Bottom of the lowest band, from local energies, in a centred rectangular lattice with plane group c2mm

A particle in the infinite continuum has H = −∇² + V, where

V = C₁
C₁ = cos x cos y

The coordinates are the phases bᵢ·r of the conventional cell's reciprocal basis, so ∇² = ∂x² + 0.5∂y², with energies in units of ħ²b₁²/2m. Reciprocal vectors G = (h, j) have integer entries with h + j even, and |G|² = h² + 0.5j². Bound the least energy E₀, which is measured from V's mean.

Bounds are rounded outwards (lower ones down, upper ones up). Percentages come from the printed numbers.

Term by term, V ≥ v = −(1×1) = −1. To improve on E₀ ≥ −1, write H = (∇ + ∇S)†·(∇ + ∇S) + ε, with S real and periodic. Here ε = V + ∇²S − |∇S|² is the local energy of exp(−S). The first term is nonnegative and annihilates exp(−S), so min ε ≤ E₀ ≤ max ε (Barta).

Build S from C₁. Each symmetrized wave C below has −∇²C = tC, so its coefficient in ∇Cᵢ·∇Cⱼ is that in CᵢCⱼ times (tᵢ + tⱼ − t)/2.

wave | t | size at most
C₁ | 1.5 | 1
C₂ = cos 2y | 2 | 1
C₃ = cos 2x | 4 | 1
C₄ = cos 2x cos 2y | 6 | 1

C₁² = 1/4 + (1/4) C₂ + (1/4) C₃ + (1/4) C₄, so |∇C₁|² = 3/8 + (1/8) C₂ − (1/8) C₃ − (3/8) C₄

For S = s₁C₁, ε has mean −0.375 s₁², and its terms include C₁ times 1 − 1.5 s₁.

The coefficient 2/3 would make ∇²S cancel V. Tuned for a term-by-term estimate, S = 0.66 C₁ gives
ε = −0.16335 + 0.01 C₁ − 0.05445 C₂ + 0.05445 C₃ + 0.16335 C₄.
The waves add up to at most 0.2823 in size, so E₀ ≥ −0.446.

Tuned for the true minimum, S = 0.5 C₁ gives
ε = −0.09375 + 0.25 C₁ − 0.03125 C₂ + 0.03125 C₃ + 0.09375 C₄.
Subdivision proves −0.313 ≤ ε ≤ 0.26 everywhere.

Since min ε is concave in S, it can be maximized numerically, and then proved by subdivision. The listed waves join S in order of their terms' sizes in the last ε above. The shortfall is measured from the upper end of −0.16014565 ≤ E₀ ≤ −0.16014564, which Ritz's method and a Schur complement give in 514 fully symmetric functions (the ground state is positive, so it has that symmetry).

waves in S | rounded coefficient of C₁ | E₀ ≥ | relative shortfall | time
C₁ | 0.50 | −0.313 | 95% | 13 ms
+ C₂, C₄ | 0.60 | −0.206 | 29% | 10 ms
+ C₃ | 0.62 | −0.188 | 17% | 26 ms
+ 4 more from the previous row's ε | 0.64 | −0.1646 | 2.8% | 45 ms
+ 8 more from the previous row's ε | 0.65 | −0.16060 | 0.28% | 67 ms
+ 16 more from the previous row's ε | 0.65 | −0.1601524 | 0.0042% | 0.4 s

The dual of the first row minimizes the energy over densities subject only to the uncertainty relation ⟨−∇²⟩ ≥ (9/16) ⟨C₁⟩²/⟨3/8 + (1/8) C₂ − (1/8) C₃ − (3/8) C₄⟩. These means are uncertified:

mean of | relaxed density | ground state
C₁ | −0.50 | −0.31
−∇² | 0.19 | 0.15

Second-order perturbation theory gives −1²×(1/4)/1.5 ≈ −0.1667, which is provably too low, by about 4.1% of |E₀|.